Replacing the long-range repulsion in cytosine by a short-range lower bound

The molecule is C₄H₅N₃O, with the SMILES NC1=NC(=O)NC=C1. Its eight heavy atoms, numbered in that order, have one π orbital each, and the eight bonds are 1–2–3–4–5, 6–7–8, 2–8 and 4–6. The Hamiltonian is H = −t Σ hᵢⱼ + Σ εᵢnᵢ + U Σ nᵢ↑nᵢ↓ + Σ Vᵢⱼ(nᵢ − zᵢ)(nⱼ − zⱼ), where hᵢⱼ = Σσ (c†ᵢσ cⱼσ + h.c.) hops along a bond. Here t = 2.4 eV and U = 8 eV. The site energy εᵢ is −8 eV on nitrogens 1 and 6, −2 eV on nitrogen 3, −4 eV on oxygen 5, and 0 elsewhere. The core charge zᵢ is 2 on atoms 1 and 6, and 1 elsewhere. The geometry is idealized as flat, with bonds of 1.4 Å, regular rings and radial bonds from the rings. The last sum has each pair of atoms once. At r Å apart, Vᵢⱼ is the screened form U/(2√(1 + 0.6117r²)) rounded to 0.01 eV, which at the shortest distances gives 2.70 eV at 1.40 Å, 1.87 eV at 2.42 Å and 1.66 eV at 2.80 Å.

E₀ is the lowest energy of this finite Pariser–Parr–Pople model with 10 π electrons. How much of the repulsion can a short-range model keep, while staying below it as an operator?

Bounds are rounded outwards (lower ones down, upper ones up), and the uniform repulsion W is rounded down. Errors come from the printed numbers.

Up to one-body terms the repulsion is ½Σᵢⱼ Vᵢⱼnᵢnⱼ, with Vᵢᵢ = U. Its rows are:
atom 1: 8.00, 2.70, 1.87, 1.31, 1.02, 1.16, 1.31, 1.87
atom 2: 2.70, 8.00, 2.70, 1.87, 1.31, 1.66, 1.87, 2.70
atom 3: 1.87, 2.70, 8.00, 2.70, 1.87, 1.87, 1.66, 1.87
atom 4: 1.31, 1.87, 2.70, 8.00, 2.70, 2.70, 1.87, 1.66
atom 5: 1.02, 1.31, 1.87, 2.70, 8.00, 1.87, 1.31, 1.16
atom 6: 1.16, 1.66, 1.87, 2.70, 1.87, 8.00, 2.70, 1.87
atom 7: 1.31, 1.87, 1.66, 1.87, 1.31, 2.70, 8.00, 2.70
atom 8: 1.87, 2.70, 1.87, 1.66, 1.16, 1.87, 2.70, 8.00

Put xᵢ = nᵢ − ρᵢ, with ρ = (1.82, 0.86, 1.27, 0.8, 1.61, 1.64, 0.94, 1.06) rounded from the density of H's numerical ground state, so that Σxᵢ = 0; all eigenvalues below are on such neutral vectors. If V − W is positive semidefinite on them, dropping ½x·(V − W)x can only lower the energy. This is Onsager's argument, and it leaves the repulsion W and a one-body potential. The simpler model's ground state, tried in the full H, also gives an upper bound. A uniform on-site W can be as large as V's least eigenvalue, 4.648 eV, whose charge pattern is (0.09, −0.47, 0.39, −0.47, 0.09, 0.36, −0.36, 0.36). With W = 4.64 eV, the dropped term's mean in H's numerical ground state is spread over V's eigenvectors as follows.

eigenvalue v | ⟨x²⟩ along it | ½(v − 4.64)⟨x²⟩
4.648 | 0.6151 | 0.002
4.885 | 0.4915 | 0.060
5.041 | 0.4959 | 0.099
5.760 | 0.3018 | 0.169
5.987 | 0.3014 | 0.203
7.619 | 0.1637 | 0.244
8.594 | 0.1414 | 0.280

A small semidefinite program then chooses, for each of three ranges, a W that is positive semidefinite on neutral vectors and makes that mean nearly least, and V − W ⪰ 0 is checked exactly after rounding. The table has each entry where some W isn't 0.

atom or pair | V | W on-site | W up to one bond | W up to two bonds
1 | 8.00 | 5.89 | 6.13 | 6.90
2 | 8.00 | 4.19 | 5.73 | 6.23
3 | 8.00 | 5.18 | 5.61 | 6.49
4 | 8.00 | 4.21 | 5.29 | 6.23
5 | 8.00 | 6.04 | 6.12 | 7.02
6 | 8.00 | 4.99 | 5.66 | 6.42
7 | 8.00 | 4.41 | 5.77 | 6.15
8 | 8.00 | 5.07 | 5.35 | 6.41
1–2 | 2.70 | 0 | 0.84 | 1.38
2–3 | 2.70 | 0 | 0.60 | 1.07
2–8 | 2.70 | 0 | 0.47 | 1.04
3–4 | 2.70 | 0 | 0.45 | 1.07
4–5 | 2.70 | 0 | 0.52 | 1.40
4–6 | 2.70 | 0 | 0.38 | 1.04
6–7 | 2.70 | 0 | 0.64 | 0.99
7–8 | 2.70 | 0 | 0.43 | 0.99
1–3 | 1.87 | 0 | 0 | 0.66
1–8 | 1.87 | 0 | 0 | 0.71
2–4 | 1.87 | 0 | 0 | 0.11
2–7 | 1.87 | 0 | 0 | 0.07
3–5 | 1.87 | 0 | 0 | 0.68
3–6 | 1.87 | 0 | 0 | 0.35
3–8 | 1.87 | 0 | 0 | 0.35
4–7 | 1.87 | 0 | 0 | 0.07
5–6 | 1.87 | 0 | 0 | 0.71
6–8 | 1.87 | 0 | 0 | 0.30

Each interacting model's energy is certified by Cholesky factorization in every spin sector, in about 2.2 s. The best determinant found gives −35.891 eV, which is 0.953 eV above the last row's upper bound. Errors are measured from that bound, as shares of this correlation energy.

W | largest eigenvalue of V − W | dropped term's mean in H's state | Σ⟨nᵢ↑nᵢ↓⟩ in the simpler model | E₀ ≥ | E₀ ≤ | lower bound's error
none (Hartree) | 8.59 | 6.883 | 3.24 | −45.071 | −34.979 | 863%
uniform on-site | 3.95 | 1.057 | 3.06 | −37.950 | −36.792 | 116%
on-site | 3.58 | 0.770 | 3.08 | −37.654 | −36.802 | 85%
up to one bond | 2.12 | 0.327 | 3.06 | −37.181 | −36.834 | 35%
up to two bonds | 0.35 | 0.050 | 3.05 | −36.895 | −36.844 | 5.4%
all of V | 0.00 | 0.000 | 3.05 | −36.845 | −36.844 | –

Cutting V off in the fluctuations x, while keeping the one-body potential, isn't safe. Taking U alone or U and the bonds' Vᵢⱼ as W leaves least eigenvalues of −3.35 and −3.62 eV in V − W, and gives energies of about −33.950 and −36.607 eV, both above E₀.